Inner projections for two anyons with statistics parameter 1/5 in a trap, with van der Waals repulsion

Two anyons in a plane gain the phase exp(iπα), α = 1/5, on exchange, and their wavefunction vanishes at contact. They have H = ½(p₁² + p₂² + r₁² + r₂²) + V in oscillator units, with V = 200/r⁶ at distance r. E is the lowest level with relative angular momentum −2 + α and an unexcited centre of mass.

Bounds are rounded outwards (lower ones down, upper ones up). Gaps come from the printed numbers.

Write the state as f(r) times the free r^(9/5) exp(−r²/4). On f, H = 19/5 + K + V, and means ⟨…⟩ have the weight r^(23/5) exp(−r²/2). Here Krᵏ = k rᵏ − k(k + 18/5) rᵏ⁻², so Kr = −(23/5)/r + r and Kr² = −56/5 + 2r². Its levels are 0, 2, 4, … ⟨Krᵏ⟩ = 0 and ⟨r⟩ = μ = √2 Γ(33/10)/Γ(14/5) ≈ 2.263629 give ⟨r⁻¹⟩ = (5/23)μ, ⟨r²⟩ = 28/5, ⟨r³⟩ = (33/5)μ, ⟨r⁴⟩ = 1064/25, ⟨r⁵⟩ = (1419/25)μ, ⟨r⁶⟩ = 51072/125, ⟨r⁷⟩ = (75207/125)μ, ⟨r⁸⟩ = 2962176/625, ⟨r⁹⟩ = (4738041/625)μ and ⟨r¹⁰⟩ = 201427968/3125.

Schwarz's inequality gives V ≥ |g⟩⟨g|/⟨g²/V⟩ for any g. Choosing g = (K − ε)f makes this weaker repulsion solvable: it lifts as many of K's levels above ε as the quadratic form G = ⟨fg⟩ + ⟨g²/V⟩ has negative directions. Try f = 1, with Kf = 0 and 1/V = r⁶/200:
⟨r⁶f²⟩ = ⟨r⁶⟩ = 51072/125.
So G = (6384/3125)ε² − ε, negative from 0 to 0.490. Hence E − 19/5 ≥ 0.489.

At ε = 1.238, one level must be lifted:
f = 1 − 0.68r − 0.057r²
g = 3.128/r − 0.5996 + 0.16184r − 0.043434r²
⟨fg⟩ ≈ ⟨3.128/r − 2.72664 + 0.391272r − 0.119308r² + 0.02031024r³ + 0.002475738r⁴⟩ ≈ −0.56100
⟨g²/V⟩ ≈ ⟨0.04892192r⁴ − 0.01875549r⁵ + 0.006859956r⁶ − 0.002329008r⁷ + 0.0003913912r⁸ − 0.00007029359r⁹ + 9.432562×10⁻⁶r¹⁰⟩ ≈ 0.55995.
G ≈ −0.00105 < 0, so E − 19/5 ≥ 1.238. Bazley's projection on 1, 2, 4, 8 and 16 of K's eigenfunctions gives 0.489, 1.092, 1.291, 1.302 and 1.31695.

Building f from the first n of 1, r, r², …, with Rayleigh–Ritz in r, r², r³, …, encloses E − 19/5. Gaps are relative to V's shift of this level, about 1.32.
n | lower | upper | gap | time
2 | 1.19 | 1.48 | 22% | 9 ms
3 | 1.23 | 1.41 | 14% | 10 ms
4 | 1.285 | 1.336 | 3.9% | 10 ms
6 | 1.312 | 1.328 | 1.2% | 20 ms
8 | 1.3151 | 1.3190 | 0.30% | 30 ms
12 | 1.31709 | 1.31759 | 0.038% | 60 ms
16 | 1.317338 | 1.317411 | 0.0055% | 0.11 s
24 | 1.3173819 | 1.3173849 | 0.00023% | 0.25 s
So 5.1173819 ≤ E ≤ 5.1173849.